The transverse-field Ising model on a pair of butterflies sharing a body site, at Γ = 4

With Pauli matrices on 7 sites, H = C − Γ Σ Xᵢ and C = Σ J ZᵢZⱼ over 10 bonds:
J = 2 on 1–2, 1–4, 1–5, 2–3, 3–6, 3–7
J = 1 on 2–4, 2–5, 2–6, 2–7
Bound the lowest energy E₀.

Bounds are rounded outwards (lower ones down, upper ones up), and the values g(b) are rounded down before they are summed. Errors come from the printed bounds.

C is least, −8, in 8 configurations, such as {1,3} down, which frustrates 2–4, 2–5, 2–6, 2–7. So −8 − 7×4 = −36 ≤ E₀ ≤ −28, the energy with every X = 1. Give each site half of its bonds' energy, of size at most ½Σ|J|. Xᵢ anticommutes with that, so E₀ ≥ −4×√(4² + 1.5²) − 2×√(4² + 3²) − √(4² + 4²) ≥ −32.745. That ignores frustration. Sharing out only 0.9C, and bounding the rest by C's minimum, E₀ ≥ −0.1×8 − 4×√(4² + 1.35²) − 2×√(4² + 2.7²) − √(4² + 3.6²) ≥ −32.721.

No off-diagonal element is positive, so E₀ ≥ min Hψ/ψ over configurations, for any ψ > 0 (Barta). Take ψ = r^(C/2) with r = 0.899. If flipping site i raises C by 2bᵢ, then Hψ/ψ = Σ g(bᵢ) with g(b) = −b/2 − 4×0.899ᵇ, which is at least −5.707 at b = 8, −5.112 at 6, −4.613 at 4, −4.407 at 3, −4.233 at 2, −4.096 at 1, −4 at 0, −3.95 at −1, −3.95 at −2, −4.006 at −3, −4.124 at −4, −4.578 at −6, −5.376 at −8. The worst configuration at each value of C:
C | configurations | down spins of the worst | Hψ/ψ
−8 | 8 | {1,3} | 2g(6) + 4g(1) + g(0) ≥ −30.608
−6 | 16 | {1,3,4} | g(6) + 2g(2) + 3g(1) + g(−1) ≥ −29.816
−4 | 16 | {2,4,5} | g(6) + g(4) + 2g(1) + 2g(−1) + g(−2) ≥ −29.767
−2 | 24 | {3,4} | g(6) + g(3) + 2g(1) + 2g(−2) + g(−3) ≥ −29.617
0 | 18 | {2} | g(8) + 4g(−1) + 2g(−2) ≥ −29.407
2 | 8 | {1,2,4} | g(3) + g(2) + 2g(−1) + 2g(−2) + g(−3) ≥ −28.446
4 | 16 | {1} | g(6) + 2g(1) + 2g(−3) + g(−4) + g(−6) ≥ −30.018
6 | 8 | {1,4} | g(2) + g(1) + g(−1) + g(−2) + 2g(−3) + g(−6) ≥ −28.819
8 | 4 | {1,4,5} | g(0) + 2g(−1) + g(−2) + 2g(−3) + g(−6) ≥ −28.44
10 | 8 | {4} | g(3) + g(−2) + 3g(−3) + 2g(−6) ≥ −29.531
16 | 2 | {} | 4g(−3) + 2g(−6) + g(−8) ≥ −30.556
So Barta's bound is E₀ ≥ −30.608.

The eigenvector certifies −29.45062 ≤ E₀ ≤ −29.45061. It has mean X ≈ 0.96, and weight ≈ 0.14 on the 8 minima of C. Optimized Barta and Rayleigh bounds, with sizes counted after symmetry, and errors from that upper end relative to the 1.45061 that it gains below −28:
  log ψ ∝ C (1 parameter): −30.599 (79%) and −29.436 (1.0%)
  a weight per bond (3 parameters): −30.121 (46%) and −29.4415 (0.63%)
  + ZᵢZⱼ at distance 2 (7 parameters): −29.541 (6.2%) and −29.45045 (0.011%)
  + any function of each bᵢ (14 parameters): −29.4567 (0.42%) and −29.45061 (<0.01%)
Minimizing ⟨H⟩ subject only to ⟨O†O⟩ ≥ 0 needs no enumeration. It gives −29.493 (2.9%; 24 moments) with O spanned by 1 and single Paulis, −29.493 (2.9%; 39 moments) with bond ZZ too and −29.45063 (<0.01%; 144 moments, 0.1 s) with all bond strings.

The two simple lower bounds at other fields, each retuned, with wC shared out among the sites and the rest bounded by C's minimum:
Γ | w | anticommutation ≥ | r | Barta ≥ | E₀ ≤
0.25 | 0.05 | −9.55 | 0.62 | −8.90 | −8.36
1 | 0.25 | −14.19 | 0.761 | −12.44 | −10.95
3 | 0.7 | −26.55 | 0.8744 | −24.18 | −22.83
10 | 1 | −72.10 | 0.9539 | −71.23 | −70.64